Raising a lower bound a few operators at a time: 5 electrons in 4 orbitals of CCl at 2.25 Å, with one electron added

CCl, with its nuclei 2.25 Å apart along z. We keep 5 electrons in 4 delocalized ROHF/cc-pVDZ orbitals of the doublet, named by their main parts, and freeze the other 18. Filled in the mean field: 1 = σ(C–Cl) + s(C), 2 = σ(C–Cl) − s(C). Half filled: 3 = p(C). Empty: 4 = σ*(C–Cl).

Let a_p and b_p remove an up and a down electron from orbital p, and E_pq = a_p†a_q + b_p†b_q. Then H = Σ h_pq E_pq + ½ Σ (pq|rs) (E_pq E_rs − δ_qr E_ps) is defined by these rounded integrals, with h_pq = h_qp and (pq|rs) = (qp|rs) = (rs|pq). Any others are set to zero. That can drop small repulsion integrals, apart from their mean field, which we add to h. With that and the rounding, this H is only a model of the active space. Energies are in millihartree.
h11 = −2571, h22 = −1992, h33 = −2225, h44 = −2004, h12 = 81, h14 = −190, h24 = −274
(11|11) = 545, (11|22) = 396, (11|33) = 549, (11|44) = 490, (22|22) = 430, (22|33) = 371, (22|44) = 418, (33|33) = 606, (33|44) = 472, (44|44) = 496
(12|12) = 86, (13|13) = 107, (14|14) = 84, (23|23) = 20, (24|24) = 122, (34|34) = 25
(11|12) = −49, (11|14) = 62, (11|24) = 106, (22|12) = 26, (22|24) = −20, (33|12) = −74, (33|14) = 58, (33|24) = 118, (44|12) = −6, (44|14) = 55, (44|24) = 55
(12|14) = 33, (12|24) = −78, (13|23) = −33, (13|34) = 19, (14|24) = 14, (23|34) = 8

Here we add one electron, and keep the same orbitals and geometry.

E₀ is the lowest energy of this finite-basis H for N↑ = 3 up and N↓ = 3 down electrons. Write u_p = a_p†a_p and d_p = b_p†b_p for the occupations. ⟨H⟩ is linear in the moments, the expectation values of normal-ordered products, which make up the reduced density matrices (RDMs). As H is real, we can take the state to be real, so that a product and its adjoint have the same moment. We also average every state over exchanging up and down, so that ⟨d1⟩ = ⟨u1⟩ and so on. Minimizing ⟨H⟩ over all values of the moments that meet a chosen set of necessary conditions is a semidefinite program, and gives a lower bound (the variational 2-RDM method, or bootstrap).

The N-representability conditions that we impose are:
- Sum rules: ⟨(N↑ − 3)X⟩ = ⟨(N↓ − 3)X⟩ = 0, where X is 1, a_p†a_q or b_p†b_q.
- Products of occupations have the moments of some probability distribution over determinants. Any other moment has the box bounds ±0.5.
- The square O†O has ⟨O†O⟩ ≥ 0 for every real combination O of the operators in a chosen basis, so that their moment matrix ⟨A†B⟩ is positive semidefinite. It has a block for each way of changing N↑ and N↓, up to exchanging them: a†a (with b†b and 1), a†b, aa, ba, a†a†, a†b†, a and a†. Complete blocks give the P (pair), Q (hole pair) and G (particle–hole) conditions. With only two holes, Q alone would already be exact.

This H is small enough to diagonalize, so we do that first. To make a trial state, we take the main kets of the exact lowest state, and optimize and round their amplitudes. This trial state, which we don't normalize, gives an upper bound. In its kets, pq creates the singlet pair a_p†b_q† + a_q†b_p†, and pp creates a_p†b_p†.
ψ = 200|11 22 33⟩ − 40|11 24 33⟩ − 20|11 22 44⟩ − 16|22 33 44⟩ − 9|11 33 44⟩ − 8|14 22 33⟩ − 6|12 33 44⟩
Its energy is U ≈ −7219.808, and its correlation energy, counted from the determinant of its most occupied natural orbitals, is 16.6. The orbitals hold 1.98, 1.92, 1.98 and 0.11 electrons, each rounded separately. By the gap we mean U minus the lower bound, and by a gain or loss a rise or fall of the lower bound. We also solve with complete blocks beforehand, and use that bound and E₀ to judge our progress and decide when to stop.

We start with the operators that act on a single orbital:
Complete blocks: a, a†
Block a†a: 1, u1, u2, u3, u4, d1, d2, d3, d4
Block a†b: a1†b1, a2†b2, a3†b3, a4†b4
Block ba: b1a1, b2a2, b3a3, b4a4
Block a†b†: a1†b1†, a2†b2†, a3†b3†, a4†b4†
The bound is then −8993.

At each step we look for single operators or small groups that would rule out the current minimizer, and shortlist them, mainly by cheap estimates that use ψ. We try each candidate by solving again, and keep the one that raises the bound most per operator. Those that we show or work through are picked afterwards: the winner, and a sample that favours large gains and violations. Choices are made before rounding, and ties or very near ties are broken arbitrarily. Gains, losses and computed bounds follow from the rounded gaps, so a very small gain or loss shows as zero. Moments, matrix entries, weights and other diagnostics are each rounded from unrounded values, so they can disagree in the last digits, or show as zero when small. Numbers are computed in floating point unless they are called proved. Proved bounds are rounded outwards, and the windows between them come from the printed numbers, as do percentages. By the minimizer we mean the optimal moments, taken near their analytic centre if they aren't unique.

The dual solution is a certificate: it writes ⟨H⟩ as the bound plus nonnegative terms, such as weighted squares. A term's slack is its value in ψ, so the slacks add up to the gap and show where the bound, or ψ, falls short. In a tight certificate, an operator's square can therefore have a large weight only if the operator nearly annihilates ψ. A certificate's split into squares isn't unique, so squares that we quote in different places can come from different splits.

Step 1. The gap is 1773. We try 36 candidates, and show 12.
Terms with most slack, taking at most one from each block: 300(0.5 − ⟨d2a2†a4⟩) has 205; 312(0.5 − ⟨a1†b4†b2a2⟩) has 157; 312(0.5 − ⟨a1†b2†b4a2⟩) has 154.
(a) The minimizer has ⟨d3a1†a2⟩ = 0.5 (0.00 in ψ; coefficient −296 in ⟨H⟩, counting every term with this moment), ⟨u4a1†a2⟩ = −0.5 (0.00 in ψ; coefficient −80 in ⟨H⟩), ⟨u3d4⟩ = 0.5 (0.05 in ψ), ⟨u1⟩ = 0.96, ⟨u3⟩ = 0.54, ⟨u4⟩ = 0.53 and ⟨u1u2⟩ = 0.93. For O = b2†b1 − 0.7 u3 + 0.7 d4,
⟨O†O⟩ = [⟨u1⟩ − ⟨u1u2⟩] + 0.49⟨u3⟩ + 0.49⟨u4⟩ − 1.4⟨d3a1†a2⟩ + 1.4⟨u4a1†a2⟩ − 0.98⟨u3d4⟩ = 0.03 + 0.26 + 0.26 − 0.70 − 0.70 − 0.49 = −1.34, against 0.51 in ψ.
Adding b2†b1 would constrain ⟨d2a1†a2⟩, ⟨d3a1†a2⟩, ⟨d4a1†a2⟩, ⟨u4a1†a2⟩ and 2 more, whose box-bound terms have slack 130 + 70 + 67 + 27 + 34 = 328. It gains 304.
(b) The minimizer has ⟨d2a1†a2⟩ = −0.5 (−0.01 in ψ; coefficient 104 in ⟨H⟩) and ⟨a1†b2†b4a2⟩ = 0.5 (0.01 in ψ; coefficient −312 in ⟨H⟩). For A = a1†b4, B = a2†b1 and C = a2†b2,
⟨A†A⟩ = ⟨u4⟩ − ⟨u1d4⟩ = 0
⟨A†B⟩ = −⟨a1†b1†b4a2⟩ = 0.5, ⟨B†B⟩ = ⟨u1⟩ − ⟨u1d2⟩ = 0.03
⟨A†C⟩ = −⟨a1†b2†b4a2⟩ = −0.5, ⟨B†C⟩ = ⟨a1†a2⟩ − ⟨d2a1†a2⟩ = 0.5, ⟨C†C⟩ = ⟨u2⟩ − ⟨u2d2⟩ = 0.03
So O = A − B + C has ⟨O†O⟩ = −2.9, against 0.04 in ψ.
Adding a1†b4 and a2†b1 would constrain ⟨a1†b2†b4a2⟩, ⟨d2a1†a2⟩, ⟨a1†b3†b2a3⟩, ⟨a1†b1†b4a2⟩ and 4 more, whose box-bound terms have slack 154 + 130 + 66 + 64 + 99 = 513. They gain 517, and separately they gain 208 and 238.
(c) The minimizer has ⟨d2a2†a4⟩ = 0.5 (−0.18 in ψ; coefficient −80 in ⟨H⟩), ⟨u2⟩ = 0.97, ⟨u2d2⟩ = 0.94, ⟨u2d4⟩ = 0.5 and ⟨a2†a4⟩ = −0.06. For O = a2†b2† − a2†b4†,
⟨O†O⟩ = [1 − 2⟨u2⟩ + ⟨u2d2⟩] + [1 − ⟨u2⟩ − ⟨u4⟩ + ⟨u2d4⟩] − 2[⟨d2a2†a4⟩ − ⟨a2†a4⟩] = 0.00 + 0.00 − 1.12 = −1.12, against 0.05 in ψ.
Adding a2†b4† would constrain ⟨d2a2†a4⟩, ⟨a1†b1†b4a2⟩ and ⟨a2†b4†b3a3⟩, whose box-bound terms have slack 205 + 64 + 15 = 284. It gains 435.
Gains from other candidates: a1†a4 → 204; a2†a1 → 304; a2†a4 → 384; a1†b2 → 239; a4†b2 → 215; b1a2 → 49; a1†b4† → 212; a2†b1† and a2†b4† → 816; a2†b1† and a4†b2† → 834.
We keep a2†b4†, which puts a pair into σ(C–Cl) − s(C) and σ*(C–Cl). The new certificate has a2†b4† in the square of a2†b2† − 0.79 a2†b4† + 0.4 a4†b4† − 0.26 a1†b1† + …, with weight 321, and its cross terms with a2†b4† supply all of the coefficient 132 of ⟨a1†b1†b4a2⟩ in ⟨H⟩.

In tables, O combines the new operators, and perhaps some already in the basis, so that its square has a negative average at the minimizer.

Step 2. The gap is 1338. We try 33 candidates, and show 11.
Slack in each block or other part of the certificate, leaving out any that rounds to zero: box bounds 1259, a†b 36, a†b† 25, a† 18.
The off-diagonal moments that lower the minimizer's energy most, relative to ψ, are ⟨a2†a4⟩ = −0.03 (−0.17 in ψ; coefficient −1096 in ⟨H⟩), ⟨a1†b4†b2a2⟩ = 0.5 (0.00 in ψ; coefficient −312 in ⟨H⟩) and ⟨a1†b2†b4a2⟩ = 0.5 (0.01 in ψ; coefficient −312 in ⟨H⟩).
The minimizer has ⟨d2a1†a4⟩ = 0.5 (−0.03 in ψ; coefficient 0 in ⟨H⟩), ⟨u2a1†a4⟩ = −0.5 (−0.04 in ψ; coefficient 312 in ⟨H⟩), ⟨u1u4⟩ = 0.42 (0.05 in ψ), ⟨u1⟩ = 0.95, ⟨u2⟩ = 0.97 and ⟨u2d2⟩ = 0.93. For O = u2 + a4†a1 − d2,
⟨O†O⟩ = 2⟨u2⟩ + [⟨u1⟩ − ⟨u1u4⟩] + 2⟨u2a1†a4⟩ − 2⟨u2d2⟩ − 2⟨d2a1†a4⟩ = 1.94 + 0.53 − 1.00 − 1.86 − 1.00 = −1.39, against 1.0 in ψ.
Adding a4†a1 would constrain ⟨d2a1†a4⟩, ⟨u2a1†a4⟩, ⟨d1a1†a4⟩ and ⟨d3a1†a4⟩, whose box-bound terms have slack 117 + 72 + 13 + 6 = 208. It gains 174.
Other candidates:
add | O | ⟨O†O⟩ | in ψ | gain
a1†a2 | a1†a2 − 0.7 d1 + 0.7 d2 | −1.3 | 0.03 | 300
a2†a1 | a2†a1 − 0.7 d1 + 0.7 d2 | −1.3 | 0.06 | 299
a1†b2 | a1†b2 + 0.7 a1†b1 − 0.7 a2†b2 | −1.4 | 0.02 | 237
a4†b1 | a1†b1 − a2†b2 − a4†b1 | −1.5 | 0.89 | 182
a4†b2 | a1†b1 − 0.6 a4†b2 | −0.37 | 0.33 | 75
b1a2 | b4a4 + 0.6 b1a2 − 0.6 b3a3 | −0.53 | 0.86 | 37
a1†b2† | a1†b2† + a2†b2† | −1.0 | <0.01 | 399
a1†b2†, a1†b4† | a1†b2† + a2†b2† − 0.9 a1†b4† | −2.7 | <0.01 | 759
a1†b2†, a1†b4†, a4†b2† | a1†b2† − a4†b2† − 0.9 a1†b4† | −2.9 | 0.04 | 956
a2†b1† | a2†b1† − a2†b4† | −1.3 | 0.03 | 381
We keep a1†b2†, which puts a pair into σ(C–Cl) + s(C) and σ(C–Cl) − s(C). Since a1†b2† puts an electron into the nearly full σ(C–Cl) + s(C), it nearly annihilates ψ, and its square averages to only 0.0008 there. The new certificate has a1†b2† in the square of a1†b2† − 0.71 a2†b4† + 0.4 a2†b2† − 0.3 a3†b3† + …, with weight 218, and its cross terms with a1†b2† supply all of the coefficient −312 of ⟨a1†b2†b4a2⟩ in ⟨H⟩.

Step 3. The gap is 939. We try 30 candidates, and show 12.
Terms with most slack: 312(0.5 − ⟨a1†b4†b2a2⟩) has 157; 220(0.5 − ⟨d2a1†a4⟩) has 117.
(a) The minimizer has ⟨a1†b4†b2a2⟩ = 0.5 (0.00 in ψ; coefficient −312 in ⟨H⟩) and ⟨a1†b4†b3a3⟩ = −0.5 (0.00 in ψ; coefficient 76 in ⟨H⟩). For A = a1†b4†, B = a2†b2† and C = a3†b3†,
⟨A†A⟩ = 1 − ⟨u1⟩ − ⟨u4⟩ + ⟨u1d4⟩ = 0.04
⟨A†B⟩ = ⟨a1†b4†b2a2⟩ = 0.5, ⟨B†B⟩ = 1 − 2⟨u2⟩ + ⟨u2d2⟩ = 0.00
⟨A†C⟩ = ⟨a1†b4†b3a3⟩ = −0.5, ⟨B†C⟩ = ⟨a2†b2†b3a3⟩ = 0.00, ⟨C†C⟩ = 1 − 2⟨u3⟩ + ⟨u3d3⟩ = 0
So O = A − 0.7B + 0.7C has ⟨O†O⟩ = −1.4, against less than 0.01 in ψ.
Adding a1†b4† would constrain ⟨a1†b4†b2a2⟩, ⟨a1†b4†b3a3⟩, ⟨d4a1†a2⟩ and ⟨d1a1†a4⟩, whose box-bound terms have slack 157 + 38 + 23 + 13 = 231. It gains 360.
(b) The minimizer has ⟨a1†b4†b3a3⟩ = −0.5 (0.00 in ψ; coefficient 76 in ⟨H⟩), ⟨u3d3⟩ = 0.21 (0.99 in ψ), ⟨u4⟩ = 0.48 (0.06 in ψ), ⟨u1⟩ = 0.95, ⟨u3⟩ = 0.60 and ⟨u1d4⟩ = 0.47. For O = a3†b3† + a4†b1†,
⟨O†O⟩ = [1 − 2⟨u3⟩ + ⟨u3d3⟩] + [1 − ⟨u1⟩ − ⟨u4⟩ + ⟨u1d4⟩] + 2⟨a1†b4†b3a3⟩ = 0.01 + 0.04 − 1.00 = −0.95, against less than 0.01 in ψ.
Adding a4†b1† would constrain ⟨a1†b4†b2a2⟩, ⟨a1†b2†b1a4⟩, ⟨a1†b4†b3a3⟩, ⟨a1†b4†b2a4⟩ and ⟨d1a1†a4⟩, whose box-bound terms have slack 157 + 66 + 38 + 28 + 13 = 302. It gains 308.
(c) The minimizer has ⟨d2a1†a4⟩ = 0.5 (−0.03 in ψ; coefficient 0 in ⟨H⟩), ⟨u2a1†a4⟩ = −0.5 (−0.04 in ψ; coefficient 312 in ⟨H⟩), ⟨u1u4⟩ = 0.44 (0.05 in ψ), ⟨u2⟩ = 0.96 and ⟨u2d2⟩ = 0.92. For O = b1†b4 − 0.7 u2 + 0.7 d2,
⟨O†O⟩ = [⟨u4⟩ − ⟨u1u4⟩] + 0.98⟨u2⟩ − 1.4⟨d2a1†a4⟩ + 1.4⟨u2a1†a4⟩ − 0.98⟨u2d2⟩ = 0.04 + 0.94 − 0.70 − 0.70 − 0.90 = −1.32, against 0.04 in ψ.
Adding b1†b4 would constrain ⟨d2a1†a4⟩, ⟨u2a1†a4⟩, ⟨d1a1†a4⟩ and ⟨d3a1†a4⟩, whose box-bound terms have slack 117 + 72 + 13 + 6 = 208. It gains 205.
Gains from other candidates: a1†a4 → 205; a2†a4 → 76; a4†a2 → 60; b4†b2 → 60; a1†b2 → 91; a2†b4 → 81; a4†b1 → 34; b4a1 → 35; b1a4 → 35.
We keep a1†b4†, which puts a pair into σ(C–Cl) + s(C) and σ*(C–Cl). Since a1†b4† puts an electron into the nearly full σ(C–Cl) + s(C), it nearly annihilates ψ, and its square averages to only 0.0015 there. The new certificate has a1†b4† in the square of a1†b4† − 0.38 a2†b2† + 0.33 a2†b4† + 0.27 a1†b1† + …, with weight 407, and its cross terms with a1†b4† supply all of the coefficient −312 of ⟨a1†b4†b2a2⟩ in ⟨H⟩.

Step 4. The gap is 579. We try 30 candidates, and show 10.
Terms with most slack: 204(0.5 + ⟨d3a1†a4⟩) has 94; 156(0.5 + ⟨u2a1†a4⟩) has 72; 132(0.5 + ⟨a1†b2†b1a4⟩) has 66.
(a) The minimizer has ⟨d2a1†a4⟩ = 0.5 (−0.03 in ψ; coefficient 0 in ⟨H⟩), ⟨u1⟩ = 0.95, ⟨u2⟩ = 0.93, ⟨u4⟩ = 0.35, ⟨u1d2⟩ = 0.89, ⟨u2d4⟩ = 0.35 and ⟨a1†a4⟩ = −0.11. For O = a2†b1† − a2†b4†,
⟨O†O⟩ = [1 − ⟨u1⟩ − ⟨u2⟩ + ⟨u1d2⟩] + [1 − ⟨u2⟩ − ⟨u4⟩ + ⟨u2d4⟩] − 2[⟨d2a1†a4⟩ − ⟨a1†a4⟩] = 0.01 + 0.07 − 1.22 = −1.14, against 0.03 in ψ.
Adding a2†b1† would constrain ⟨a1†b2†b1a4⟩ and ⟨d2a1†a4⟩, whose box-bound terms have slack 66 + 15 = 81. It gains 217.
(b) For O = a1†b2† − a4†b2†,
⟨O†O⟩ = [1 − ⟨u1⟩ − ⟨u2⟩ + ⟨u1d2⟩] + [1 − ⟨u2⟩ − ⟨u4⟩ + ⟨u2d4⟩] − 2[⟨d2a1†a4⟩ − ⟨a1†a4⟩] = 0.01 + 0.07 − 1.22 = −1.14, against 0.03 in ψ.
Adding a4†b2† would constrain ⟨a1†b4†b2a4⟩ and ⟨d2a1†a4⟩, whose box-bound terms have slack 28 + 15 = 43. It gains 197.
Gains from other candidates: a1†a4 → 190; a2†a1 → 37; a4†a2 → 32; b1†b4 → 190; a1†b2 → 91; a1†b4 → 61; b1a4 → 8; a1†a2†, a1†a4† and a2†a4† → 124.
We keep a2†b1†, which puts a pair into σ(C–Cl) + s(C) and σ(C–Cl) − s(C).

Step 5. The gap is 362. We try 27 candidates, and show 8.
Terms with most slack: 156(0.5 + ⟨u2a1†a4⟩) has 72; 132(0.5 − ⟨a1†b3†b2a3⟩) has 66; 148(0.5 + ⟨u3a2†a4⟩) has 48.
Off the diagonal, the energy is lowered most by ⟨u2a1†a4⟩ = −0.5 (−0.04 in ψ; coefficient 312 in ⟨H⟩), ⟨u3a2†a4⟩ = −0.5 (−0.17 in ψ; coefficient 440 in ⟨H⟩) and ⟨u3a1†a2⟩ = 0.5 (0.00 in ψ; coefficient −164 in ⟨H⟩).
add | O | ⟨O†O⟩ | in ψ | gain
a1†a2, a1†a4 | a1†a2 + 0.9 a1†a4 − 0.7 u3 | −1.6 | 0.55 | 154
a1†a4, a2†a4 | a1†a4 − a2†a4 − 0.7 u3 | −2.0 | 0.34 | 156
a2†a3, a4†a3, b1†b3 | a2†a3 − b1†b3 − 0.8 a4†a3 | −2.2 | 0.37 | 149
b2†b4 | b2†b4 + 0.7 d3 − 0.5 d1 | −0.82 | 0.015 | 53
a1†b2 | a1†b2 + 0.7 a3†b3 − 0.7 a4†b4 | −1.4 | 0.04 | 94
a2†b1 | a2†b1 + 0.7 a3†b3 − 0.7 a4†b4 | −1.4 | 0.07 | 93
a4†b2 | a3†b3 − 0.7 a4†b2 − 0.7 a4†b4 | −0.42 | 0.29 | 16
a4†b1† | a2†b4† + a4†b1† | −1.0 | 0.05 | 37
We keep a1†b2, which moves an electron from σ(C–Cl) − s(C) to σ(C–Cl) + s(C) and flips its spin. The new certificate has a1†b2 in the square of a1†b1 − 0.6 a1†b2 − 0.49 a3†b3 + 0.22 a2†b2 + …, with weight 225, and its cross terms with a1†b2 supply all of the coefficient −132 of ⟨a1†b3†b2a3⟩ in ⟨H⟩.

Step 6. The gap is 267.9. We try 26 candidates, and show 9.
Terms with most slack: 156(0.5 + ⟨u2a1†a4⟩) has 72; 148(0.5 + ⟨u3a2†a4⟩) has 48; 76(0.5 + ⟨a1†b3†b4a3⟩) has 38.
Off the diagonal, the energy is lowered most by ⟨u2a1†a4⟩ = −0.5 (−0.04 in ψ; coefficient 312 in ⟨H⟩), ⟨u3a2†a4⟩ = −0.5 (−0.17 in ψ; coefficient 440 in ⟨H⟩) and ⟨u3a1†a2⟩ = 0.5 (0.00 in ψ; coefficient −164 in ⟨H⟩).
add | O | ⟨O†O⟩ | in ψ | gain
a1†a2 | a1†a2 − 0.5 u3 + 0.5 u4 | −0.74 | 0.25 | 39.9
a1†a4, a2†a4 | a1†a4 − a2†a4 − 0.7 u3 | −2.0 | 0.34 | 159.0
a4†a1 | u3 − a4†a1 − 0.8 u2 | −0.81 | 1.0 | 52.7
b1†b4 | b1†b4 − 0.7 d3 + 0.6 d2 | −1.0 | 0.05 | 61.6
b2†b1 | b2†b1 − 0.5 d3 + 0.5 d4 | −0.74 | 0.28 | 39.6
b4†b1 | d3 − b4†b1 − 0.8 d2 | −0.81 | 1.0 | 52.7
a1†b4 | a1†b4 − 0.6 a3†b3 | −0.40 | 0.007 | 36.7
a1†a2†, a1†a4†, a2†a4† | a1†a4† + a2†a4† − 0.9 a1†a2† | −2.5 | 0 | 148.2
a1†b3†, a3†b4† | a1†b3† + 0.6 a3†b4† | −0.43 | 0 | 36.8
We keep a1†a4 and a2†a4. The new certificate has a2†a4 in the square of a2†a4 + 0.51 u3 + 0.45 d2 − 1.15 + …, with weight 145, and its cross terms with a2†a4 supply 148 of the coefficient 440 of ⟨u3a2†a4⟩ in ⟨H⟩.

Step 7. The gap is 108.9. We try 23 candidates, and show 8.
Terms with most slack: 76(0.5 + ⟨a1†b3†b4a3⟩) has 38; the square of a2†b2 + 0.86 a1†b1 − 0.61 a4†b4 + 0.04 a3†b3 + … with weight 219 has 21; 32(0.5 + ⟨a2†b3†b4a3⟩) has 16.
Off the diagonal, the energy is lowered most by ⟨a2†b4†b2a4⟩ = −0.14 (0.04 in ψ; coefficient 244 in ⟨H⟩), ⟨a1†b3†b4a3⟩ = −0.5 (0.00 in ψ; coefficient 76 in ⟨H⟩), ⟨u2a1†a4⟩ = −0.14 (−0.04 in ψ; coefficient 312 in ⟨H⟩) and ⟨d4a2†a4⟩ = −0.11 (0.01 in ψ; coefficient 220 in ⟨H⟩).
add | O | ⟨O†O⟩ | in ψ | gain
b1†b4 | a1†a4 + b1†b4 | −0.14 | 0.019 | 7.0
b2†b4 | a2†a4 + b2†b4 + 0.3 u2 | −0.28 | 0.023 | 20.3
a1†b4 | a1†b4 − 0.7 a3†b3 | −0.48 | 0.007 | 41.7
a1†b4, a2†b4, a4†b2 | a3†b3 − 0.8 a1†b4 − 0.8 a2†b4 − 0.5 a4†b2 | −1.5 | 0.24 | 74.2
a2†b1 | a1†b1 − 0.5 a2†b1 − 0.3 a3†b3 | −0.014 | 0.0058 | 1.5
a2†b4 | a2†b4 − 0.7 a3†b3 | −0.49 | 0.003 | 21.3
a1†b3†, a2†b3†, a3†b4† | a3†b4† + 0.9 a1†b3† + 0.9 a2†b3† | −1.4 | 0 | 54.3
a3†b1†, a4†b3† | a3†b1† + 0.7 a4†b3† | −0.52 | 0 | 36.6
We keep a1†b4, which moves an electron from σ*(C–Cl) to σ(C–Cl) + s(C) and flips its spin.

Step 8. The gap is 67.2. We try 23 candidates.
Terms with most slack: the square of a2†b2 + 0.9 a1†b1 − 0.67 a4†b4 + 0.52 a1†b4 + … with weight 194 has 20; 32(0.5 + ⟨a2†b3†b4a3⟩) has 16.
Off the diagonal, the energy is lowered most by ⟨a2†b4†b2a4⟩ = −0.14 (0.04 in ψ; coefficient 244 in ⟨H⟩), ⟨u2a1†a4⟩ = −0.12 (−0.04 in ψ; coefficient 312 in ⟨H⟩), ⟨d4a2†a4⟩ = −0.10 (0.01 in ψ; coefficient 220 in ⟨H⟩) and ⟨a1†b3†b1a3⟩ = −0.09 (0.00 in ψ; coefficient 214 in ⟨H⟩).
As a check, we then solve for each operator not yet in block a†a, with these gains: a1†a2 → 0.3; a1†a3 → 0.0; a2†a1 → 4.1; a2†a3 → 0.0; a3†a1 → 0.0; a3†a2 → 0.0; a3†a4 → 0.0; a4†a1 → 0.1; a4†a2 → 3.6; a4†a3 → 0.0; b1†b2 → 0.5; b1†b3 → 0.0; b1†b4 → 5.9; b2†b1 → 0.8; b2†b3 → 0.0; b2†b4 → 24.8; b3†b1 → 0.0; b3†b2 → 0.0; b3†b4 → 0.0; b4†b1 → 0.8; b4†b2 → 2.0; b4†b3 → 0.0.
And for each not yet in block a†b: a1†b3 → 0.0; a2†b1 → 1.6; a2†b3 → 0.0; a2†b4 → 23.4; a3†b1 → 0.0; a3†b2 → 0.0; a3†b4 → 0.0; a4†b1 → 3.4; a4†b2 → 28.6; a4†b3 → 0.0.
And for each not yet in block a†b†: a1†b3† → 0.0; a2†b3† → 0.0; a3†b1† → 0.0; a3†b2† → 0.0; a3†b4† → 0.0; a4†b1† → 6.9; a4†b2† → 24.3; a4†b3† → 0.0.
The best of these is also the best of our candidates. We keep a4†b2, which moves an electron from σ(C–Cl) − s(C) to σ*(C–Cl) and flips its spin. To see why a2†b2 and a4†b2 go together, note that a2†b2|11 24 33⟩ = −a4†b2|11 22 33⟩. These kets have amplitudes −40 and 200 in ψ, so they cancel in a2†b2 − 0.2 a4†b2. Its square averages to 0.00044 in ψ, against 0.037 for a2†b2 alone. The new certificate has a4†b2 in the square of a2†b2 − 0.39 a4†b4 + 0.36 a1†b2 − 0.28 a4†b2 + 0.17 a3†b3 + …, with weight 324, and its cross terms with a4†b2 supply all of the coefficient 32 of ⟨a2†b3†b4a3⟩ in ⟨H⟩.

If a square averages to −v at the minimizer, forcing it up to zero should raise the bound by about kv²/2, where k is its stiffness. A new operator often gains more than that, since it allows other squares too. One extra solve gives the stiffness of every square: 1/k = gᵀ(∇²Φ)⁻¹g, where g is the gradient of that average with respect to the independent moments, and Φ = −μ Σ log det is the interior-point solver's barrier, summed over the blocks and scalar inequalities, at the central path's point with μ = gap/200. These estimates can be a poor guide, so we leave them out at steps where box bounds account for much of the gap, and out of a step's table, or its set of worked examples, if that has an estimate far above the gap.

Step 9. The gap is 38.6. We try 22 candidates, and show 8.
add | lowest eigenvector of the enlarged matrix | eigenvalue −v | eigenvector's square in ψ | k | kv²/2 | gain
a4†a2 | 0.6 u2 + 0.5 a1†a4 − 0.4 u4 − 0.2 a4†a2 + … | −0.011 | 0.036 | 26000 | 1.6 | 1.6
b1†b4 | 0.7 b1†b4 + 0.7 a1†a4 − 0.2 a2†a4 + 0.06 d2 + … | −0.10 | 0.012 | 9300 | 47 | 20.0
a2†b4 | 0.7 a2†b4 − 0.5 a3†b3 + 0.5 a2†b2 + 0.2 a1†b1 + … | −0.024 | 0.012 | 590 | 0.2 | 3.9
a4†b1 | 0.7 a1†b1 − 0.5 a4†b4 + 0.3 a3†b3 − 0.2 a4†b1 + … | −0.013 | 0.0086 | 13000 | 1.1 | 2.6
a1†a2†, a2†a4† | 0.7 a1†a2† − 0.7 a2†a4† | −0.023 | 0 | 20000 | 5.3 | 3.3
a1†b3†, a3†b1† | 0.7 a1†b3† + 0.7 a3†b1† | −0.11 | 0 | 4200 | 25 | 19.3
a4†b1† | 0.7 a4†b1† + 0.7 a1†b4† − 0.2 a2†b4† − 0.1 a4†b4† + … | −0.11 | 0.007 | 5900 | 36 | 18.8
a4†b2† | 0.7 a4†b2† + 0.7 a2†b4† − 0.2 a1†b4† − 0.1 a4†b4† + … | −0.082 | 0.025 | 3500 | 12 | 12.0
We keep b1†b4, which moves an electron from σ*(C–Cl) to σ(C–Cl) + s(C). The new certificate has b1†b4 in the square of a1†a4 + 0.96 b1†b4 − 0.25 u3 + 0.3 + …, with weight 156.

Step 10. The gap is 18.63. We try 23 candidates.
Slack by part: a†a 9.3, a†b 4.4, a†b† 4.9.
Terms with most slack: the square of u3 + 0.99 a2†a4 − 0.82 a1†a4 − 2.22 + … with weight 74 has 7.0; the square of a1†b1† − 0.57 a1†b4† − 0.38 a2†b1† + 0.26 a4†b4† + … with weight 273 has 5.0; the square of a2†b2 + 0.74 a1†b1 + 0.5 a1†b4 − 0.41 a3†b3 + … with weight 214 has 4.4.
As a check, we then solve for each operator not yet in block a†a, with these gains: a1†a2 → 2.16; a1†a3 → 0.00; a2†a1 → 1.02; a2†a3 → 0.00; a3†a1 → 0.00; a3†a2 → 0.00; a3†a4 → 0.00; a4†a1 → 0.18; a4†a2 → 0.18; a4†a3 → 0.00; b1†b2 → 2.23; b1†b3 → 0.00; b2†b1 → 0.20; b2†b3 → 0.00; b2†b4 → 10.32; b3†b1 → 0.00; b3†b2 → 0.00; b3†b4 → 0.00; b4†b1 → 0.15; b4†b2 → 0.26; b4†b3 → 0.00.
And for each not yet in block a†b: a1†b3 → 0.00; a2†b1 → 0.89; a2†b3 → 0.00; a2†b4 → 2.25; a3†b1 → 0.00; a3†b2 → 0.00; a3†b4 → 0.00; a4†b1 → 0.46; a4†b3 → 0.00.
And for each not yet in block a†b†: a1†b3† → 0.00; a2†b3† → 0.00; a3†b1† → 0.00; a3†b2† → 0.00; a3†b4† → 0.00; a4†b1† → 2.37; a4†b2† → 10.86; a4†b3† → 0.00.
The best of these is also the best of our candidates. We keep a4†b2†, which puts a pair into σ(C–Cl) − s(C) and σ*(C–Cl). Note that a4†b2†|11 24 33⟩ = −a4†b4†|11 22 33⟩. These kets have amplitudes −40 and 200 in ψ, so they cancel in a4†b2† − 0.2 a4†b4†. Its square averages to 0 in ψ, against 0.036 for a4†b2† alone. The new certificate has a4†b2† in the square of a2†b2† + 0.86 a1†b2† − 0.73 a4†b2† − 0.71 a2†b4† + 0.27 a4†b4† + …, with weight 238, and its cross terms with a4†b2† supply all of the coefficient 244 of ⟨a2†b4†b2a4⟩ in ⟨H⟩.

Step 11. The gap is 7.77. We try 22 candidates, and show 6.
Terms with most slack: the square of a1†b1 − 0.64 a1†b2 − 0.46 a3†b3 + 0.37 a1†b4 + … with weight 232 has 3.3; the square of b1†b4 + 0.91 a1†a4 − 0.56 u3 + 0.89 + … with weight 152 has 2.7.
add | eigenvector | −v | in ψ | k | kv²/2 | gain
a2†a1 | 0.7 b1†b4 + 0.4 a2†a1 − 0.4 a2†a4 + 0.3 a1†a4 + … | −0.0083 | 0.0045 | 51000 | 1.8 | 2.70
a4†a1, b1†b2, b4†b2 | 0.8 b1†b4 + 0.3 d2 + 0.3 b1†b2 − 0.2 d3 + … | −0.014 | 0.0028 | 18000 | 1.8 | 3.74
b4†b1 | 0.8 a1†a4 + 0.3 b1†b4 − 0.2 a2†a4 + 0.1 b4†b1 + … | −0.0094 | 0.0043 | 35000 | 1.5 | 2.53
a2†b4 | 0.8 a2†b4 − 0.6 a3†b3 + 0.1 a4†b4 + 0.1 a4†b2 + … | −0.12 | 0.013 | 140 | 1.0 | 1.91
a1†a3†, a3†a4† | 0.7 a1†a3† + 0.7 a3†a4† | −0.010 | 0 | 14000 | 0.70 | 0.72
a2†b3†, a3†b4† | 0.8 a2†b3† + 0.5 a3†b4† | −0.11 | 0 | 170 | 1.0 | 1.67
We keep a2†a1, which moves an electron from σ(C–Cl) + s(C) to σ(C–Cl) − s(C).

Step 12. The gap is 5.07. We try 22 candidates, and show 8.
Slack by part: a†a 1.3, a†b 3.3, a†b† 0.5.
Terms with most slack: the square of a1†b1 − 0.62 a1†b2 − 0.46 a3†b3 + 0.36 a1†b4 + … with weight 233 has 3.3; the square of b1†b4 − 0.49 a2†a4 + 0.44 a2†a1 + 0.63 + … with weight 309 has 1.1.
(a) The minimizer has ⟨a2†b3†b4a3⟩ = −0.18 (0.00 in ψ; coefficient 32 in ⟨H⟩), ⟨u2d3⟩ = 0.78 (0.95 in ψ), ⟨u2⟩ = 0.97, ⟨u3⟩ = 0.81, ⟨u4⟩ = 0.23 and ⟨u3d4⟩ = 0.23. For O = a2†b3† + 0.6 a3†b4†,
⟨O†O⟩ = [1 − ⟨u2⟩ − ⟨u3⟩ + ⟨u2d3⟩] + 0.36[1 − ⟨u3⟩ − ⟨u4⟩ + ⟨u3d4⟩] + 1.2⟨a2†b3†b4a3⟩ = 0.000 + 0.068 − 0.216 = −0.148, against 0 in ψ.
Adding a2†b3† and a3†b4† would give the enlarged matrix the lowest eigenvalue −0.11, whose eigenvector's square has stiffness 150, which suggests a gain of 0.91. They gain 1.83, though neither helps alone.
(b) The minimizer has ⟨u2d3⟩ = 0.784 (0.95 in ψ), ⟨u2⟩ = 0.969, ⟨u3⟩ = 0.815 and ⟨a2†b3†b2a3⟩ = −0.044. For O = a2†b3† + a3†b2†,
⟨O†O⟩ = 2[1 − ⟨u2⟩ − ⟨u3⟩ + ⟨u2d3⟩] + 2⟨a2†b3†b2a3⟩ = 0.000 − 0.088 = −0.088, against 0 in ψ.
Adding a2†b3† and a3†b2† would give eigenvalue −0.044 and stiffness 2600, so we expect 2.5. They gain 2.23, though neither helps alone.
(c) The minimizer has ⟨u2d4⟩ = 0.22 (0.05 in ψ) and ⟨u3d3⟩ = 0.63. For O = a2†b4 − 0.6 a3†b3,
⟨O†O⟩ = [⟨u4⟩ − ⟨u2d4⟩] + 0.36[⟨u3⟩ − ⟨u3d3⟩] + 1.2⟨a2†b3†b4a3⟩ = 0.010 + 0.067 − 0.216 = −0.139, against 0.003 in ψ.
Adding a2†b4 would give eigenvalue −0.12 and stiffness 120, so we expect 0.86. It gains 2.21.
Gains from other candidates: a4†a1 → 0.58; a1†a2†, a1†a4† and a2†a4† → 0.47; a1†a2† and a2†a4† → 0.35; a1†a3† and a3†a4† → 0.35; a3†b2† and a4†b3† → 1.83.
We keep a2†b4, which moves an electron from σ*(C–Cl) to σ(C–Cl) − s(C) and flips its spin.

Step 13. The gap is 2.855. We try 22 candidates.
Slack by part: a†a 1.29, a†b 1.22, a†b† 0.35.
As a check, we then solve for each operator not yet in block a†a, with these gains: a1†a2 → 0.499; a1†a3 → 0.000; a2†a3 → 0.000; a3†a1 → 0.000; a3†a2 → 0.000; a3†a4 → 0.000; a4†a1 → 0.368; a4†a2 → 0.061; a4†a3 → 0.000; b1†b2 → 0.061; b1†b3 → 0.000; b2†b1 → 0.454; b2†b3 → 0.000; b2†b4 → 0.077; b3†b1 → 0.000; b3†b2 → 0.000; b3†b4 → 0.000; b4†b1 → 0.504; b4†b2 → 0.268; b4†b3 → 0.000.
And for each not yet in block a†b: a1†b3 → 0.000; a2†b1 → 1.598; a2†b3 → 0.000; a3†b1 → 0.000; a3†b2 → 0.000; a3†b4 → 0.000; a4†b1 → 1.224; a4†b3 → 0.000.
And for each not yet in block a†b†: a1†b3† → 0.000; a2†b3† → 0.000; a3†b1† → 0.000; a3†b2† → 0.000; a3†b4† → 0.000; a4†b1† → 0.073; a4†b3† → 0.000.
The best of these is also the best of our candidates. We keep a2†b1, which moves an electron from σ(C–Cl) + s(C) to σ(C–Cl) − s(C) and flips its spin.

Step 14. The gap is 1.257. We try 22 candidates.
Slack by part: a†a 1.11, a†b 0.07, a†b† 0.08.
Terms with most slack: the square of b1†b4 + 0.41 a2†a1 + 0.4 a1†a4 + 1.02 + … with weight 362 has 0.99.
As a check, we then solve for each operator not yet in block a†a, with these gains: a1†a2 → 0.189; a1†a3 → 0.000; a2†a3 → 0.000; a3†a1 → 0.000; a3†a2 → 0.000; a3†a4 → 0.000; a4†a1 → 0.366; a4†a2 → 0.100; a4†a3 → 0.000; b1†b2 → 0.061; b1†b3 → 0.000; b2†b1 → 0.498; b2†b3 → 0.000; b2†b4 → 0.017; b3†b1 → 0.000; b3†b2 → 0.000; b3†b4 → 0.000; b4†b1 → 0.582; b4†b2 → 0.343; b4†b3 → 0.000.
And for each not yet in block a†b: a1†b3 → 0.000; a2†b3 → 0.000; a3†b1 → 0.000; a3†b2 → 0.000; a3†b4 → 0.000; a4†b1 → 0.167; a4†b3 → 0.000.
And for each not yet in block a†b†: a1†b3† → 0.000; a2†b3† → 0.000; a3†b1† → 0.000; a3†b2† → 0.000; a3†b4† → 0.000; a4†b1† → 0.268; a4†b3† → 0.000.
The best of these is also the best of our candidates. We keep b4†b1, which moves an electron from σ(C–Cl) + s(C) to σ*(C–Cl).

Step 15. The gap is 0.675. We try 20 candidates, and show 10.
Slack by part: a†a 0.59, a†b 0.08, a†b† 0.01.
Terms with most slack: the square of b1†b4 + 0.53 a1†a4 − 0.47 u3 + 0.79 + … with weight 297 has 0.47.
add | eigenvector | −v | in ψ | k | kv²/2 | gain
a1†a2 | 0.7 a1†a4 + 0.5 a2†a4 + 0.4 b1†b4 + 0.2 a1†a2 + … | −0.00042 | 0.0010 | 840000 | 0.074 | 0.073
a1†a2, a4†a2 | 0.7 a1†a4 + 0.4 a1†a2 + 0.4 u2 − 0.3 u3 + … | −0.0048 | 0.0013 | 37000 | 0.43 | 0.574
a4†a1 | 0.7 a2†a4 − 0.4 a2†a1 − 0.3 u1 + 0.1 a4†a1 + … | −0.0029 | 0.0014 | 75000 | 0.32 | 0.294
a4†a2 | 0.8 a1†a4 + 0.4 u2 − 0.3 u3 − 0.1 a4†a2 + … | −0.0028 | 0.0018 | 43000 | 0.17 | 0.394
a4†a2, b4†b2 | 0.4 b1†b4 − 0.4 u2 + 0.4 d2 − 0.4 a1†a4 + … | −0.0057 | 0.00024 | 23000 | 0.37 | 0.528
b1†b2 | 0.7 a2†a4 + 0.6 a1†a4 + 0.2 b1†b2 + 0.2 d2 + … | −0.00032 | 0.0010 | 1300000 | 0.067 | 0.039
b4†b2 | 0.7 b1†b4 − 0.4 a2†a4 + 0.3 d2 − 0.1 b4†b2 + … | −0.0033 | 0.0015 | 49000 | 0.27 | 0.392
a1†a3†, a3†a4† | 0.7 a1†a3† + 0.7 a3†a4† | −0.0054 | 0 | 34000 | 0.50 | 0.478
a2†a3†, a3†a4† | 0.7 a2†a3† − 0.7 a3†a4† | −0.0017 | 0 | 190000 | 0.27 | 0.158
a1†b3†, a3†b1† | 0.7 a1†b3† + 0.7 a3†b1† | −0.0065 | 0 | 5700 | 0.12 | 0.220
We keep a4†a2, which moves an electron from σ(C–Cl) − s(C) to σ*(C–Cl).

Step 16. The gap is 0.281. We try 22 candidates, and show 8.
Terms with most slack: the square of a1†a4 + 0.81 b1†b4 − 0.56 u3 − 0.44 u4 + … with weight 214 has 0.22.
add | eigenvector | −v | in ψ | k | kv²/2 | gain
a1†a2 | 0.8 a1†a4 + 0.4 a1†a2 + 0.3 b1†b4 + 0.3 u2 + … | −0.0013 | 0.00078 | 90000 | 0.076 | 0.180
a4†a1 | 0.8 a2†a4 − 0.3 u1 − 0.3 a2†a1 + 0.08 a4†a1 + … | −0.00065 | 0.00059 | 310000 | 0.065 | 0.053
b4†b2 | 0.4 u2 − 0.4 d2 − 0.4 b1†b4 + 0.1 b4†b2 + … | −0.0018 | 0.00015 | 65000 | 0.11 | 0.134
a4†b1 | 0.7 a1†b1 + 0.5 a1†b4 + 0.3 a2†b1 − 0.1 a4†b1 + … | −0.0010 | 0.00001 | 61000 | 0.031 | 0.064
a1†a2†, a2†a4† | 0.7 a1†a2† − 0.7 a2†a4† | −0.0019 | 0 | 77000 | 0.14 | 0.140
a1†a3†, a2†a3† | 0.7 a1†a3† + 0.7 a2†a3† | −0.00029 | 0 | 1700000 | 0.071 | 0.034
a1†a4†, a2†a4† | 0.7 a1†a4† − 0.7 a2†a4† | −0.00029 | 0 | 1700000 | 0.071 | 0.034
a1†b3†, a3†b1† | 0.7 a1†b3† + 0.7 a3†b1† | −0.0065 | 0 | 2200 | 0.046 | 0.100
We keep a1†a2, which moves an electron from σ(C–Cl) − s(C) to σ(C–Cl) + s(C). The new certificate has a1†a2 in the square of a1†a4 + 0.55 b1†b4 − 0.37 u3 − 0.33 u4 + 0.18 a1†a2 + …, with weight 298, and its cross terms with a1†a2 supply −35 of the coefficient −80 of ⟨u4a1†a2⟩ in ⟨H⟩.

With 17 operators added, the bound is −7219.909 and the gap is 0.101. We stop here, because little is left to gain in this way.

To judge what completing one block would gain, we can add up kv²/2 over the negative eigenvectors that it would have at the last minimizer:
block | lowest eigenvalue | Σ kv²/2 | gain
a†a | −0.00088 | 0.059 | 0.074
a†b | −0.00087 | 0.021 | 0.048
aa | 0.013 | 0 | 0.000
ba | 0.0004 | 0 | 0.000
a†a† | −0.00087 | 0.087 | 0.063
a†b† | −0.0021 | 0.025 | 0.092
Completing every block, which gives all of P, Q and G, would leave a gap of 0.009. Adding the T1 and T2 conditions as well, ⟨O†O + OO†⟩ ≥ 0 for every cubic O, would leave 0.009.

Call an orbital full if it holds over 1.5 electrons in ψ, empty if under 0.5, and otherwise half-full. This is what the bound loses when a whole class of operators is taken out of the basis, leaving aside the constant and any linear operators:
takes electrons from | puts them into | operators | loss
full | full | 13 | 401
empty | full | 5 | 69.5
full | empty | 3 | 1.581
empty | empty | 3 | 24.97
full, full | – | 3 | 0.000
empty, empty | – | 1 | 0.000
– | full, full | 5 | 293.4
– | empty, full | 3 | 89.5
– | empty, empty | 1 | 46.4

The sum-of-squares certificate for the conditions that we chose, rounded to rational numbers and verified in exact arithmetic, proves E₀ ≥ −7219.910. These are some of its main squares:
weight | operator | slack
483 | a2†b2† − 0.43 a2†b4† + 0.38 a1†b2† + 0.29 a1†b1† + … | 0
336 | a1†b1† − 0.42 a1†b2† − 0.31 a2†b1† + 0.3 a3†b3† + … | 0.0004
332 | a2†b4 − 0.3 a1†b1 + 0.2 a1†b2 + 0.14 a2†b1 + … | 0.001
298 | a1†a4 + 0.55 b1†b4 − 0.37 u3 − 0.33 u4 + … | 0.085
275 | a2†b2 + 0.32 a1†b2 − 0.21 a4†b2 − 0.2 a1†b4 + … | 0.0001
224 | a2†b4† + 0.47 a4†b2† + 0.46 a1†b4† − 0.3 a4†b4† + … | 0.0004
Note that a2†b4†|11 24 33⟩ = −a4†b4†|11 22 33⟩. These kets have amplitudes −40 and 200 in ψ, so they cancel in a2†b4† − 0.2 a4†b4†. Its square averages to 0 in ψ, against 0.036 for a2†b4† alone.

With the trial state, we have proved −7219.910 ≤ E₀ ≤ −7219.808, a window of 0.102, or 0.61% of ψ's correlation energy. Our earlier diagonalization gave E₀ ≈ −7219.817, so the lower bound is off by 0.093 and the upper by 0.009.